Bounds from closed walks for the Hubbard model on the Lieb ladder at n = 1

Spin-½ electrons move on an infinite one-dimensional lattice with sites A, B, C, D and E in each cell. Each cell's bonds, with the far end's cell offset in brackets, are of two types:
  α: A–C, B–D, C–A(1), D–B(1)
  β: A–E, B–E
Coordination numbers are 3 for A and B, and 2 for C, D and E.

  H = −Σ_bonds t T_ij + Σ_sites U d_i,

with T_ij = Σ_σ (c†_iσ c_jσ + h.c.), n_i = n_i↑ + n_i↓ and d_i = n_i↑ n_i↓. Here t = 1 and U = 4. There is n = 1 electron per site, and e is the ground-state energy per site. What do closed walks prove about e and ⟨d⟩?

Bounds are rounded outwards (lower ones down, upper ones up). Gaps come from the printed bounds, as does the percentage after “at least”, which is rounded down.

The Langer–Mattis bound. The lattice is bipartite, with A and B on one side and C, D and E on the other, so averaging over particle–hole conjugation makes every ⟨n_iσ⟩ = ½. Then b_iσ = (2n_i,−σ − 1)c_iσ has {b, b†} = 1 and ⟨{c, b†}⟩ = 0, so c and b obey Pauli's principle as two orbitals would. Since d = (c†b + b†c)/4 + n_σ/2, H is quadratic in them apart from U/4 per site, and a level ε of the hopping matrix gives the block [[ε, 0.5], [0.5, 0]] for each spin. Filling the negative levels gives
  e ≥ 1 − avg √(ε² + 1),
where avg is the mean over that matrix's spectrum. The Fermi sea in a staggered magnetic field ±Δ has ⟨d_i⟩ = ¼ − m_i², m_i being its staggered shift of ⟨n_i↑⟩. With |U|m² ≥ 2Δm − Δ²/|U|,
  e ≤ 1 + Δ²/4 − avg √(ε² + Δ²).

At wave number k the levels solve ε⁵ − (6 + 4 cos k)ε³ + (10 + 12 cos k + 2 cos 2k)ε = 0. Let w count the walks of j steps to each site. Then Σw², averaged over the start, is M_2j = avg ε^2j.
  From A (and likewise B), by j:
    1: 1 on C(−1), C, E. Σw² = 3.
    2: 3 on A; 1 on A(−1), B, A(1). Σw² = 12.
    3: 4 on C(−1), C, E; 1 on C(−2), D(−1), E(−1), D, C(1), E(1). Σw² = 54.
    4: 12 on A; 6 on A(−1), B, A(1); 2 on B(−1), B(1); 1 on A(−2), A(2). Σw² = 262.
    5: 18 on C(−1), C, E; 8 on D(−1), E(−1), D, E(1); 7 on C(−2), C(1); 2 on D(−2), D(1); 1 on C(−3), E(−2), C(2), E(2). Σw² = 1338.
    6: 54 on A; 34 on B; 33 on A(−1), A(1); 18 on B(−1), B(1); 9 on A(−2), A(2); 3 on B(−2), B(2); 1 on A(−3), A(3). Σw² = 7080.
  From C (and likewise D), by j:
    1: 1 on A, A(1). Σw² = 2.
    2: 2 on C; 1 on C(−1), E, C(1), E(1). Σw² = 8.
    3: 4 on A, A(1); 1 on A(−1), B, B(1), A(2). Σw² = 36.
    4: 8 on C; 5 on C(−1), E, C(1), E(1); 2 on D; 1 on C(−2), D(−1), E(−1), D(1), C(2), E(2). Σw² = 174.
    5: 18 on A, A(1); 8 on B, B(1); 7 on A(−1), A(2); 2 on B(−1), B(2); 1 on A(−2), A(3). Σw² = 884.
    6: 36 on C; 26 on E, E(1); 25 on C(−1), C(1); 16 on D; 10 on D(−1), D(1); 9 on E(−1), E(2); 8 on C(−2), C(2); 2 on D(−2), D(2); 1 on C(−3), E(−2), C(3), E(3). Σw² = 4656.
  From E, by j:
    1: 1 on A, B. Σw² = 2.
    2: 2 on E; 1 on C(−1), D(−1), C, D. Σw² = 8.
    3: 4 on A, B; 1 on A(−1), B(−1), A(1), B(1). Σw² = 36.
    4: 8 on E; 5 on C(−1), D(−1), C, D; 2 on E(−1), E(1); 1 on C(−2), D(−2), C(1), D(1). Σw² = 176.
    5: 18 on A, B; 8 on A(−1), B(−1), A(1), B(1); 1 on A(−2), B(−2), A(2), B(2). Σw² = 908.
    6: 36 on E; 26 on C(−1), D(−1), C, D; 16 on E(−1), E(1); 9 on C(−2), D(−2), C(1), D(1); 2 on E(−2), E(2); 1 on C(−3), D(−3), C(2), D(2). Σw² = 4848.
So M_2 = (2 × 3 + 2 × 2 + 2)/5 = 2.4, M_4 = (2 × 12 + 2 × 8 + 8)/5 = 9.6, M_6 = (2 × 54 + 2 × 36 + 36)/5 = 43.2, M_8 = (2 × 262 + 2 × 174 + 176)/5 = 209.6, M_10 = 1070.4 and M_12 = 5664.

In x = ε², the square root has negative even derivatives and positive odd ones. So Gauss's quadrature overestimates its mean, and Radau's, with an extra node at x = 0, underestimates it.
  One Gauss node, at M_2: e ≥ 1 − √(2.4 + 1) ≥ −0.8440.
  One Radau node, at M_4/M_2 = 4 with weight M_2²/M_4 = 0.6, and Δ = 1.5: 1 + 0.5625 − (0.4) × 1.5 − (0.6)√(4 + 2.25) gives e ≤ −0.5375.
More nodes are zeros of the orthogonal polynomials P_(j+1) = εP_j − a_j P_(j−1), with a_j = 2.4, 1.6, 1.25, 29/12, 80/87, 1139/580. Each sum is of weight × square root, and its bound is certified from unrounded values.
  Gauss, to M_6: 4x² − 21x + 12 = 0 at 0.65253 and 4.59747; 0.55704 × 1.28551 + 0.44296 × 2.36590 ≈ 1.76408, so e ≥ −0.7641.
  Radau, to M_8, Δ = 1.5: 3x² − 23x + 38 = 0 at 2.40933 and 5.25733; 0.30526 × 1.50000 + 0.43977 × 2.15855 + 0.25497 × 2.73995 ≈ 2.10576, so e ≤ −0.5432.
  Gauss, to M_10: 87x³ − 747x² + 1522x − 240 = 0 at 0.17190, 2.92173 and 5.49257; 0.37274 × 1.08254 + 0.43152 × 1.98034 + 0.19574 × 2.54805 ≈ 1.75682, so e ≥ −0.7569.
  Radau, to M_12, Δ = 1.5: 60x³ − 633x² + 1953x − 1658 = 0 at 1.39970, 3.48443 and 5.66587; 0.27479 × 1.50000 + 0.22000 × 1.91042 + 0.35316 × 2.39467 + 0.15205 × 2.81352 ≈ 2.10597, so e ≤ −0.5434.
Walks of 16 steps give −0.7563 ≤ e ≤ −0.5434, and of 24 or 32 steps give −0.7562 ≤ e ≤ −0.5434, in <0.1 s. By Radau's rule the lower formula is at most −0.7561.

Anderson's bound instead spreads one cell of H − μN over equivalent terms of an operator h on the sites A0 C0 A1 B1 C1 E1, numbered from 1, and takes its lowest level over all particle numbers. Sites are named by position, so B1 is site B of cell 1. The best weights, at μ = 2, round to
  h = −0.48 T_12 − 2.01 T_23 − 1.51 T_35 − 1.71 T_36 − 0.29 T_46 − 0.33 d_1 + 8.51 d_3 − 0.18 d_4 + 6.16 d_2 + 1.84 d_5 + 4 d_6 + 0.17 n_1 − 4.26 n_3 + 0.09 n_4 − 3.08 n_2 − 0.92 n_5 − 2 n_6.
With 0, 1, 2, … electrons the lowest levels are about 0.00, −6.51, −10.87, −12.67, −13.56, −13.608, −13.606, −13.604, −13.55, −12.66, −10.86, −6.50, 0.00. The proved minimum gives e ≥ [−13.6076 + 2 × 5]/5 ≥ −0.7216. A separate certificate, not shown, has less rounded coefficients, and its own minimum over all particle numbers gives −0.7211.
Below, U varies, and the best bounds' gap is relative to |upper bound|.
U | Langer–Mattis | cluster | upper bound | gap
1 | −1.1187 | −1.1819 | −1.0619 | 5.3%
2 | −0.9737 | −1.0032 | −0.8491 | 15%
4 | −0.7562 | −0.7211 | −0.5434 | 33%
8 | −0.4997 | −0.4099 | −0.2925 | 40%
16 | −0.2835 | −0.2070 | −0.1489 | 39%
The cluster is better at U = 4, 8 and 16. At large U the two formulas tend to −4.8/|U| and −2.4/|U|.

At U = 4, a matrix-product state of bond dimension 100 improves the upper bound to −0.6261, so at least 38% of the gap between the two 32-step bounds lies on the upper side. Thus −0.7211 ≤ e ≤ −0.6261. The lower bound comes from the separate certificate for the cluster. Since e is concave in U with slope ⟨d⟩, the chord to U = 8 gives ⟨d⟩ ≥ (−0.4099 + 0.6261)/4 ≥ 0.054, and that to U = 1 gives ⟨d⟩ ≤ (−0.6261 + 1.1187)/3 ≤ 0.165. Uncertified, the lower formula's slope is 0.090, and the best trial state has 0.104.